The Neumann gap of a polyomino of 22 squares

A · · · · B C
D · · E · F ·
G H · I J K ·
· L · M · · ·
N O P Q R · ·
S · T U · · ·
V · · · · · ·

With ∂ψ/∂n = 0 on the boundary of these 22 unit squares, the continuum −∇² has λ₁ = 0. Bound λ₂. Where does the comparison with a graph lose?

Bounds are rounded outwards (lower ones down, upper ones up). Widths come from the printed bounds.

Let m be the mean of ψ on a square. Over adjacent pairs, Σ(m − m′)² ≤ ∫|∇ψ|², and the variance within the squares is at most ∫|∇ψ|²/π². Adding the variances between and within them gives 1/λ₂ ≤ 1/a + 1/π², where a is the gap of the squares' graph Laplacian.

Dropping TU leaves a tree. Join every pair of squares by its path. By Cauchy–Schwarz, 22/a is at most the largest total length of the paths through one link.

link | smaller side | sizes | each side's summed distances to it | total length
PQ | ADGHLNOPSTV | 11, 11 | 31, 33 | 11×11 + 11×31 + 11×33 = 825
OP | ADGHLNOSV | 9, 13 | 21, 45 | 9×13 + 13×21 + 9×45 = 795
MQ | BCEFIJKM | 8, 14 | 23, 44 | 8×14 + 14×23 + 8×44 = 786
IM | BCEFIJK | 7, 15 | 16, 58 | 7×15 + 15×16 + 7×58 = 751
IJ | BCFJK | 5, 17 | 10, 74 | 5×17 + 17×10 + 5×74 = 625
LO | ADGHL | 5, 17 | 10, 64 | 5×17 + 17×10 + 5×64 = 575
JK | BCFK | 4, 18 | 6, 91 | 4×18 + 18×6 + 4×91 = 544
HL | ADGH | 4, 18 | 6, 81 | 4×18 + 18×6 + 4×81 = 504
FK | BCF | 3, 19 | 3, 109 | 3×19 + 19×3 + 3×109 = 441
GH | ADG | 3, 19 | 3, 99 | 3×19 + 19×3 + 3×99 = 411
NO | NSV | 3, 19 | 3, 73 | 3×19 + 19×3 + 3×73 = 333
BF | BC | 2, 20 | 1, 128 | 2×20 + 20×1 + 2×128 = 316
DG | AD | 2, 20 | 1, 118 | 2×20 + 20×1 + 2×118 = 296
NS | SV | 2, 20 | 1, 92 | 2×20 + 20×1 + 2×92 = 244
BC | C | 1, 21 | 0, 148 | 21 + 148 = 169
AD | A | 1, 21 | 0, 138 | 21 + 138 = 159
SV | V | 1, 21 | 0, 112 | 21 + 112 = 133
EI | E | 1, 21 | 0, 88 | 21 + 88 = 109
PT | T | 1, 21 | 0, 74 | 21 + 74 = 95
QR | R | 1, 21 | 0, 74 | 21 + 74 = 95
QU | U | 1, 21 | 0, 74 | 21 + 74 = 95

So a ≥ 2/75 and λ₂ ≥ 0.0265. The full Laplacian has the diagonal (1, 2, 1, 2, 1, 2, 2, 2, 3, 2, 2, 2, 2, 2, 3, 3, 4, 1, 2, 2, 2, 1). With 0.0409 taken off it, the pivots are 0.959, 1.96, 0.449, 0.916, 0.959, 0.868, 0.868, 0.807, 1.92, 1.44, 0.111, 0.720, 0.063, 1.96, 1.06, 2.02, −12.5, 1.04, 1.09, 1.43, 1.39, 0.00085. Only Q's is negative, so a > 0.0409 and λ₂ ≥ 0.0407. From above, try a bilinear ψ with these corner values:

−18 −18   ·   ·   ·  22  23  23
−18 −18   ·  12  12  21  22  23
−16 −16 −14  11  12  17  19   ·
−16 −14 −13   8  10  16  18   ·
−11 −10  −8   1   2   1   ·   ·
−11 −10  −5  −2   0   1   ·   ·
−12 −12  −3  −2  −2   ·   ·   ·
−12 −12   ·   ·   ·   ·   ·   ·

Summed from A to V, ∫|∇ψ|² = (0 + 12 + 4 + 24 + 4 + 88 + 16 + 28 + 52 + 196 + 30 + 136 + 352 + 6 + 96 + 252 + 52 + 10 + 16 + 34 + 16 + 0)/6 = 712/3, ∫ψ² = (11664 + 17430 + 18634 + 10416 + 4972 + 14086 + 8656 + 7324 + 3808 + 6904 + 11040 + 4624 + 1168 + 3972 + 2496 + 558 + 28 + 40 + 4564 + 340 + 88 + 5184)/36 = 34499/9 and ∫ψ = −7/4. Without its mean, ψ gives λ₂ ≤ 0.0620. On triangles of diameter h, Crouzeix–Raviart elements with Liu's correction, and conforming linear ones, give these lower and upper bounds:

h | edges | lower | upper | width/upper | time
1 | 154 | 0.0459 | 0.0623 | 26% | 10 ms
1/2 | 572 | 0.0499 | 0.0565 | 12% | 20 ms
1/4 | 2200 | 0.0517 | 0.0544 | 5.0% | 40 ms
1/8 | 8624 | 0.0524 | 0.0536 | 2.2% | 0.4 s (also bounding λ₃ to λ₆)

Test each step on an accurate normalized trial state, of energy 0.05299 (uncertified). Its Σ(m − m′)² is 0.0414, which is 78% of that energy. Its means carry 99.6% of the norm, and their Rayleigh quotient on the graph is 0.0416, against a ≈ 0.0409. The largest jumps in m are 0.082 at IM, 0.082 at MQ, 0.075 at OP and 0.061 at PQ.